Casimir inequalities for the spin-½ Heisenberg Lieb ladder

Each cell n ∈ ℤ has spins aₙ, bₙ, cₙ, dₙ and fₙ of length ½ (ħ = 1), and

H = Σₙ [aₙ·dₙ + dₙ·aₙ₊₁ + cₙ·fₙ + fₙ·cₙ₊₁ + aₙ·bₙ + bₙ·cₙ].

Bound the ground-state energy per cell, e, in exact rationals by adding angular momenta.

Bounds and percentage ranges are rounded outwards (lower ends down, upper ends up), but a fraction's decimal after ≈ is rounded to the nearest. The gap and percentages come from the printed bounds.

Averaged over n, let x = ⟨aₙ·dₙ + cₙ·fₙ + dₙ·aₙ₊₁ + fₙ·cₙ₊₁⟩/4 and y = ⟨aₙ·bₙ + bₙ·cₙ⟩/2, so that e = 4x + 2y. A block here is two groups of spins, with one coupling inside each and one between them. The pairs in a group of total length A add up to [A(A + 1) − Σs(s + 1)]/2, and groups of lengths A ≥ B have a scalar product in [−B(A + 1), AB]. A block's lowest level, averaged over its images under the lattice's symmetries, is a linear inequality on the means, and a linear program combines these.

Single bonds give x ≥ −3/4 and y ≥ −3/4, so e ≥ −3 − 3/2 = −9/2 = −4.5.

Blocks of three spins:
- d₁·(a₁ + a₂) ≥ −½×(1 + 1), so x ≥ −1/2 (the last optimum had −3/4).
- a₁·(b₁ + d₁) ≥ −½×(1 + 1), so x + y ≥ −1 (was −3/2).
Then e = 2x + 2(x + y) ≥ −1 − 2 = −3. An optimal point is x = −1/2, y = −1/2.

Blocks of four spins:
- a₂·(d₁ + b₂ + d₂) ≥ −½×(3/2 + 1), so 2x + y ≥ −5/4 (was −3/2).
Then e = 2(2x + y) ≥ −5/2 = −2.5. An optimal point is x = −1/2, y = −1/4. Such blocks of five or six gain nothing in x and y alone.

All two-group blocks of up to six among seven consecutive spins (ordered a₁, b₁, c₁, d₁, f₁, a₂, …), with 13 unknowns, stay at −5/2.

From above, take products of blocks in which two groups at full length are coupled to their least total spin. The projection theorem gives the moments, and a bond between blocks has their product. Periods of 1 and 2 cells were searched.
- Single spins, repeated every cell: point a₁, c₁ up and b₁, d₁, f₁ down. Then x = −1/4 and y = −1/4, so e ≤ −3/2 = −1.5.
- Pairs: nothing lower was found.
- Up to five spins, repeated every two cells: couple a₁ + c₁ (spin 1) with b₁ to total spin ½, pointing up, so that, for example, ⟨a₁·b₁⟩ = −1/2, ⟨aᶻ₁⟩ = 1/3 and ⟨bᶻ₁⟩ = −1/6; likewise d₁ + d₂ with a₂, pointing down; couple f₁ + b₂ + f₂ (spin 3/2) with c₂ to total spin 1, pointing down, so that, for example, ⟨f₁·c₂⟩ = −5/12, ⟨fᶻ₁⟩ = −5/12 and ⟨cᶻ₂⟩ = 1/4. Then x = (−2×5/36 − 2×5/12 − 2×1/2 − 2×1/9)/8 = −7/24 and y = (−2×1/2 − 5/72 − 5/12)/4 = −107/288, so e ≤ −275/144 ≈ −1.9097.

Numerically, weighted clusters of 13 spins certify e ≥ −2.378 (0.5 s for the best cluster tried), and a matrix-product state of bond dimension 32 certifies e ≤ −2.328 (0.6 s). The gap between the rational bounds −5/2 and −275/144 is 0.590, about 25% of |e| ≈ 2.328. By the numerical bounds, the rational lower bound's own error is 20 to 30% of that gap.

The matrix-product state has x = −0.387 and y = −0.391 (uncertified).

With coupling J on the y bonds, e = 4x + 2Jy. Other blocks then matter too:
- b₁·(a₁ + c₁) ≥ −½×(1 + 1), so y ≥ −1/2.

J | optimal x, y | e ≥
0 to 1 | −1/2, −1/4 | −2 − (1/2)J
1 to 4 | −3/8, −1/2 | −3/2 − J